Bose–Hubbard model on the triangular lattice at filling 2/3

Each site of the infinite triangular lattice holds any number of bosons, n = b†b. A site has 6 neighbours.
H = −Σ_⟨ij⟩ K_ij + Σ u_i, with K_ij = b_i†b_j + h.c. and u = 2n(n − 1).
Bound e, the lowest energy per site at mean density ⟨n⟩ = 2/3.

Bounds and percentage ranges are rounded outwards (lower ends down, upper ends up). Gaps and other percentages come from the printed numbers.

Anderson's bound writes H as a sum of overlapping cluster Hamiltonians h, each at least its lowest level. A chemical potential handles the density: replacing u by v = u + 4.17n shifts e by 2.78. Each h conserves N = Σ n, so small N can be diagonalized (levels at or near the minimum are rounded down, to certified floors). For the tail of large N, h is bounded by a sum of one-site floors, since ±K_ij ≤ n_i + n_j.
A bond has h = −K₁₂ + (1/6)(v₁ + v₂). On |1, 1⟩, |2, 0⟩ (symmetrized) it is [1.39, −2; −2, 617/300]. For N = 0…2 the lowest levels are 0, −0.3051, −0.3043. For whole n the floor is (1/3)n² − (383/600)n ≥ 0.36n − 0.665 on each end, so h ≥ 0.36N − 1.33, which is at least −0.25 from N = 3 on. So e ≥ −2.78 + 3 × (−0.3051) ≥ −3.696.

For the star of bonds around a site, let h be 0.55u + 1.98n at the centre, plus the mean of 0.45u + 2.1n − 3K over its 6 neighbours. For N = 0…8 the lowest levels are 0, −0.306, −0.512, −0.641, −0.7022, −0.7023, −0.645, −0.531, −0.363, and none is below −0.142 from there to N = 13. For whole n the floor is 1.1n² − 2.12n ≥ 0.44n − 1.46 on the centre and 0.15n² − 0.3n ≥ 0.44n − 0.88 on each of 6 tips, so h ≥ 0.44N − 6.74, which is at least −0.58 from N = 14 on. The stars add up to H with u replaced by u + 4.08n, so e ≥ −2.72 − 0.7023 ≥ −3.423.

Trial states bound e from above. The best Gutzwiller product of one-site states that was found has probabilities P(0), P(1), … ≈ 0.462, 0.421, 0.105, 0.011, 0.001, <0.001, … with |⟨b⟩| = 0.80. From its unrounded amplitudes, on-site energy 0.566 and hopping −3.866 give e ≤ −3.300. Products of clusters of 2 sites, holding 1/6 of the bonds, give −3.303. Those of 3 sites, holding 1/3 of the bonds, give −3.306. Those of 4 sites, holding 5/12 of the bonds, give −3.309.

In the table, a cluster's bonds first have equal weights within a class, each with its share of its ends. Then each u, n and bond gets its own weight. The chemical potential is optimized for every entry. Sectors up to the listed N are certified one by one, on symmetric states, which hold the lowest level by Perron–Frobenius. A double star is a bond and every bond that touches it. A star's rim is the bonds among its tips. An asterisk means that the tail's floor is reached, so a higher N could do better. Gaps from the reweighted bounds to −3.309 are relative to T = 3.86, the size of the hopping energy in the cluster product.
clusters | sites | N ≤ | states in the largest sector | e ≥ (equal) | e ≥ (reweighted) | gap | seconds
bonds | 2 | 24 | 13 | −3.695 | −3.695 | 10% | 0.08
triangles | 3 | 5 | 5 | −3.617 | −3.617 | 8.0% | 0.03
two triangles on one bond | 4 | 7 | 40 | −3.510 | −3.509 | 5.2% | 0.1
stars | 7 | 13 | 298 | −3.424 | −3.423 | 3.0% | 0.5
stars with their rims | 7 | 13 | 2481 | −3.430 | −3.423 | 3.0% | 0.9
double stars | 10 | 17 | 74047 | −3.425* | −3.403* | 2.4% | 17

For the double stars, leaving the weights of n, of u or of the bonds unoptimized gives −3.404, −3.412 or −3.404. With all weights free, also making equivalent sites agree on every P(n) up to n = 4 gives −3.399. Thus −3.399 ≤ e ≤ −3.309, and the Gutzwiller bound is too high by 0.23% to 2.6% of T.

With the hopping scaled by s, using reweighted stars with their rims:
s | e ≥ | Gutzwiller e ≤ | its largest |⟨b⟩|
1/4 | −0.628 | −0.556 | 0.72
1/2 | −1.509 | −1.410 | 0.78
3/4 | −2.454 | −2.341 | 0.80
5/4 | −4.402 | −4.272 | 0.81
3/2 | −5.387 | −5.251 | 0.81
2 | −7.367 | −7.223 | 0.81
As e is concave in s, the true hopping energy at s = 1 is at least (−7.367 + 3.309)/1 = −4.058 and at most (−3.309 + 1.509)/0.5 = −3.6.